The double occupancy of H in HSeCl from energy bounds alone

HSeCl lies in the yz plane, with z pointing from Se to Cl and H on the +y side. It has Se–H = 1.48 Å, Se–Cl = 2.21 Å and ∠HSeCl = 95°. Ĥ is the Coulomb Hamiltonian of 14 electrons (38 more are frozen) in 9 orbitals: 15a′² 16a′² 17a′² 18a′² 6a″² 19a′² 7a″² of Hartree–Fock (RHF) in cc-pVDZ, and the 2 virtual combinations closest to the STO-3G space. Its rounded integrals define a finite-basis problem, not the continuum one. Energies are in mEh, with totals counted from E(RHF) = −2859.888 Eh. The Fock levels are 15a′ −1111 (81% on Cl), 16a′ −906 (67% on Se), 17a′ −571 (45% on Se), 18a′ −507 (59% on Cl), 6a″ −496 (81% on Cl), 19a′ −451 (73% on Cl), 7a″ −365 (80% on Se), 20a′ 110 (62% on Se) and 21a′ 305 (51% on H). Percentages are uncertified weights of orbitals on atoms and, below, of vectors in excitations i → a of the RHF determinant (only the largest are listed).

ψ is the lowest of 302 ¹A′ states (in Cs), and A is the double occupancy of H, n↑n↓ in its atomic 1s orbital. Operators are projected on these states. Atomic orbitals are the valence STO-3G functions, projected on the active orbitals and Löwdin-orthogonalized. Enclose ⟨A⟩ in ψ from the concavity of the lowest energy of Ĥ + λA, using a sharp floor under the second level and these trial states, found anew at each λ in fixed orbitals: Ritz vectors in the Hartree–Fock determinant's Krylov spaces. Bounds are rounded outwards. Widths are taken from the printed bounds; other table entries, intermediate steps and diagnostics use unrounded values.

As exceptions, the worked example's bounds on ⟨A⟩, its δ, each λ* and ratios quoted in the text come from the printed numbers. The Ritz bound U is rounded up, and Temple's L down.

The RHF value is 0.235. A's spectrum lies between A₋ = 0 and A₊ = 1. With ψ as a trial state, the lowest ¹A′ level of Ĥ + λ(A − 0.24) obeys E₀(λ) ≤ E₀(0) + λ(⟨A⟩ − 0.24). So ⟨A⟩ is enclosed by a Ritz bound U ≥ E₀(0) and Temple's L = E − σ²/(β − E) ≤ E₀(±λ), where E and σ are a trial state's mean energy and spread. β is the second level (at λ = 0, 82% 19a′ → 20a′) rounded down, and is proved by an untimed Cholesky factorization after lifting the lowest state. λ is in mEh.

Krylov 4 (4 functions) has U = −37.86. At λ = 100, L = −44.948 − 19.513²/(191 + 44.948) ≈ −46.57, so ⟨A⟩ ≥ 0.24 + (−46.57 + 37.86)/100 ≈ 0.152. At λ = −100, L = −34.384 − 19.830²/(201 + 34.384) ≈ −36.06, so ⟨A⟩ ≤ 0.24 + (−37.86 + 36.06)/100 ≈ 0.222.
λ | E | σ | β | L | ⟨A⟩
−500 | −74.92 | 33.9 | 154 | −79.94 | ≤ 0.325
−200 | −35.38 | 22.3 | 199 | −37.51 | ≤ 0.239
−100 | −34.38 | 19.8 | 201 | −36.06 | ≤ 0.222
−50 | −35.62 | 19.2 | 201 | −37.19 | ≤ 0.227
−20 | −36.86 | 19.1 | 199 | −38.40 | ≤ 0.267
0 | −37.87 | 19.0 | 198 | −39.41 | –
20 | −39.02 | 19.0 | 197 | −40.56 | ≥ 0.105
50 | −41.01 | 19.2 | 195 | −42.57 | ≥ 0.145
100 | −44.95 | 19.5 | 191 | −46.57 | ≥ 0.152
200 | −54.89 | 20.7 | 181 | −56.71 | ≥ 0.145
500 | −96.65 | 25.9 | 136 | −99.53 | ≥ 0.116

Summed over excited states, the uncertified curvature −E₀″(0) is χ = 2×0.140²/637 (40% 17a′ → 21a′) + 2×0.138²/642 (32% 17a′ → 21a′) + 2×0.137²/808 (23% 16a′ → 21a′) + 2×0.132²/834 (27% 16a′ → 21a′) + … ≈ 0.000362. If the uncertainty δ = U − L(0) = 1.55 and χ stayed constant, ±λ would give a width of 2δ/λ + χλ, which is least, 0.067, at λ* = √(3.10/0.000362) ≈ 93. Of the actual 0.070, rounding aside, about 53% comes from curvature, 38% from the errors of L and the rest from the error of U.

For each trial space, trying round λ in a range set by λ*, the excitation gap and A's spread, and with the width in units of 0.0492, the distance from RHF's 0.2351 to the uncertified true 0.1859:
trial | dimension | ms each | δ | λ* | best λ tried | lower | upper | width
RHF | 1 | <0.1 | 210 | 1100 | 200, −500 | A₋ | 1.0 | 20
Krylov 2 | 2 | 0.2 | 26 | 380 | 500, −200 | 0.02 | 0.37 | 7.1
Krylov 4 | 4 | 0.4 | 1.6 | 93 | ±100 | 0.152 | 0.222 | 1.4
Krylov 6 | 6 | 0.5 | 0.17 | 31 | ±20 | 0.173 | 0.199 | 0.53
Krylov 8 | 8 | 0.7 | 0.020 | 11 | ±10 | 0.1820 | 0.1898 | 0.16
Krylov 12 | 12 | 0.9 | 0.00030 | 1.3 | ±1 | 0.18543 | 0.18639 | 0.020

From Krylov 4 to Krylov 12, δ shrinks 5300-fold and the width 73-fold. The RHF value, 0.235055, is first excluded by Krylov 4, and Krylov 12 proves that correlation in this space lowers ⟨A⟩ by 0.04866 to 0.04963.

Varying Se–H, with new orbitals but λ kept near its best value above, Krylov 12 gives:
Se–H | RHF value | β − U | δ | λ | lower | upper
1.30 Å | 0.241 | 238 | 0.00028 | ±1 | 0.20149 | 0.20239
1.48 Å | 0.235 | 236 | 0.00030 | ±1 | 0.18543 | 0.18639
1.70 Å | 0.235 | 233 | 0.00034 | ±1 | 0.1688 | 0.1700
2.00 Å | 0.239 | 222 | 0.0011 | ±2 | 0.1443 | 0.1465
2.40 Å | 0.244 | 199 | 0.0057 | ±5 | 0.1049 | 0.1096

So ⟨A⟩ falls at each step from 1.30 Å to 2.40 Å.